Electron capture from C⁵⁺ (n = 3) into Na¹⁰⁺ (n = 5)

An electron in ℝ³ has H = −½Δ − 11/r_A − 6/r_B in atomic units, with A and B fixed R apart. In ξ = (r_A+r_B)/R and η = (r_B−r_A)/R, the level 6gσ of NaC¹⁶⁺ has axial angular momentum m = 0, one node in ξ and 4 nodes in η, and 7hσ has one more in η (the names are those of the united atom). How close do their energies E come for 8 ≤ R ≤ 12?

Bounds are rounded outwards (lower ones down, upper ones up). Percentages and the tables' bounds on the gap come from the printed numbers.

A's n = 5 parabolic state with n₁ = 1, n₂ = 3 has E ≈ −121/50 − 6/R − 90/(11R²), and B's n = 3 state with n₂ = 1 has E ≈ −2 − 11/R + 11/R³. To order 1/R these uncertified curves meet at 5/(21/50) = 11.9, and with all their terms at 9.59. Their combinations have 3 + 1 = 4 or 5 nodes in η.

With E = −2p²/R², 2r_Ar_B(H−E) is the sum of X = −∂(ξ²−1)∂ + p²(ξ²−1) − 17Rξ on ξ > 1 and Y = −∂(1−η²)∂ + p²(1−η²) − 5Rη on |η| < 1. Both levels use X's second eigenvalue α, with Y's fifth or sixth β. Those never coincide, so 6gσ and 7hσ can't cross. As α + β grows with p and vanishes at a level, the level is above a trial energy exactly when α + β > 0 there. On Laguerre and Legendre series, X and Y are diagonal plus a sum of squares. Dropping the squares beyond a cut gives exact floors under α and β, and zeroing the coefficients beyond it gives ceilings.
At R = 9.755 and p = 12.193, 6gσ has α ≤ −109.33 and β ≤ 109.31, so α + β ≤ −0.02, and 7hσ has α ≥ −109.335 and β ≥ 109.343, so α + β ≥ 0.008. In Y, 148.7(1−η²) − 48.78η crests at η = −0.16 with the value 152.7, 43.4 above 6gσ's β ≈ 109.3, so the electron has to tunnel from B to A.

At 9.755, cuts at N Laguerre and L Legendre terms give:
N | L | 6gσ | 7hσ | apart by at least | time
3 | 11 | [−4.83, −3.11] | [−3.31, −2.89] | overlap | 7 ms
3 | 13 | [−3.33, −3.12] | [−3.16, −3.06] | overlap | 8 ms
3 | 15 | [−3.180, −3.122] | [−3.153, −3.116] | overlap | 8 ms
4 | 17 | [−3.1272, −3.1251] | [−3.1250, −3.1241] | 0.0001 | 9 ms
4 | 19 | [−3.12556, −3.12533] | [−3.12457, −3.12434] | 0.00076 | 10 ms
5 | 21 | [−3.125358, −3.125356] | [−3.124368, −3.124366] | 0.000988 | 10 ms

From 8 to 12 the two trade places. The last column has each one's probability (uncertified) of being on B's side of the crest in Y's potential.
R | 6gσ | 7hσ | gap ≤ | on B
8 | [−3.375, −3.374] | [−3.309, −3.308] | 0.067 | 0.99, 0.01
9.7 | [−3.1314, −3.1313] | [−3.1294, −3.1293] | 0.0021 | 0.93, 0.07
9.74 | [−3.1270, −3.1269] | [−3.1258, −3.1257] | 0.0013 | 0.70, 0.30
9.755 | [−3.1253569, −3.1253568] | [−3.1243668, −3.1243667] | 0.000991 | 0.48, 0.52
9.77 | [−3.1240, −3.1239] | [−3.1229, −3.1228] | 0.0012 | 0.26, 0.74
9.8 | [−3.1214, −3.1213] | [−3.1196, −3.1195] | 0.0019 | 0.07, 0.93
12 | [−2.979, −2.978] | [−2.915, −2.914] | 0.065 | <0.01, >0.99

A table says nothing between its rows, but the product RE falls as R grows, by the virial theorem. So on a stretch [x, y] the gap is at least (y × 7hσ's floor at y − x × 6gσ's ceiling at x)/y. For instance,
on [11.75, 12], (11.75×2.991 − 12×2.915)/12 ≥ 0.0136;
on [11.53, 11.75], (11.53×3.003 − 11.75×2.934)/11.75 ≥ 0.0127;
on [11.33, 11.53], (11.33×3.015 − 11.53×2.952)/11.53 ≥ 0.0107;
on [9.7559, 9.7576], (9.7559×3.12526 − 9.7576×3.12411)/9.7576 ≥ 0.000605;
on [9.7542, 9.7559], (9.7542×3.12543 − 9.7559×3.12428)/9.7559 ≥ 0.000605;
on [9.7525, 9.7542], (9.7525×3.1256 − 9.7542×3.12445)/9.7542 ≥ 0.000605;
on [8.08, 8.26], (8.08×3.36 − 8.26×3.276)/8.26 ≥ 0.0107;
on [8, 8.08], (8×3.374 − 8.08×3.299)/8.08 ≥ 0.0415.
105 stretches prove a gap of at least 0.000500, 184 stretches (2.3 s) prove 0.000900, and 370 stretches (4.6 s) prove 0.000975. So the least gap is in [0.000975, 0.000991], which fixes it to 1.6%; its top end is 0.050% of C⁵⁺'s n = 3 binding energy.

The slopes of the two series differ by 5/R² − 16.4/R³ − 33/R⁴ = 0.0312 at R = 9.76. With that, Landau–Zener theory (no bound) gives even odds of capture in one passage at the radial speed π(0.000991)²/(2 ln 2 × 0.0312) = 7.1×10⁻⁵.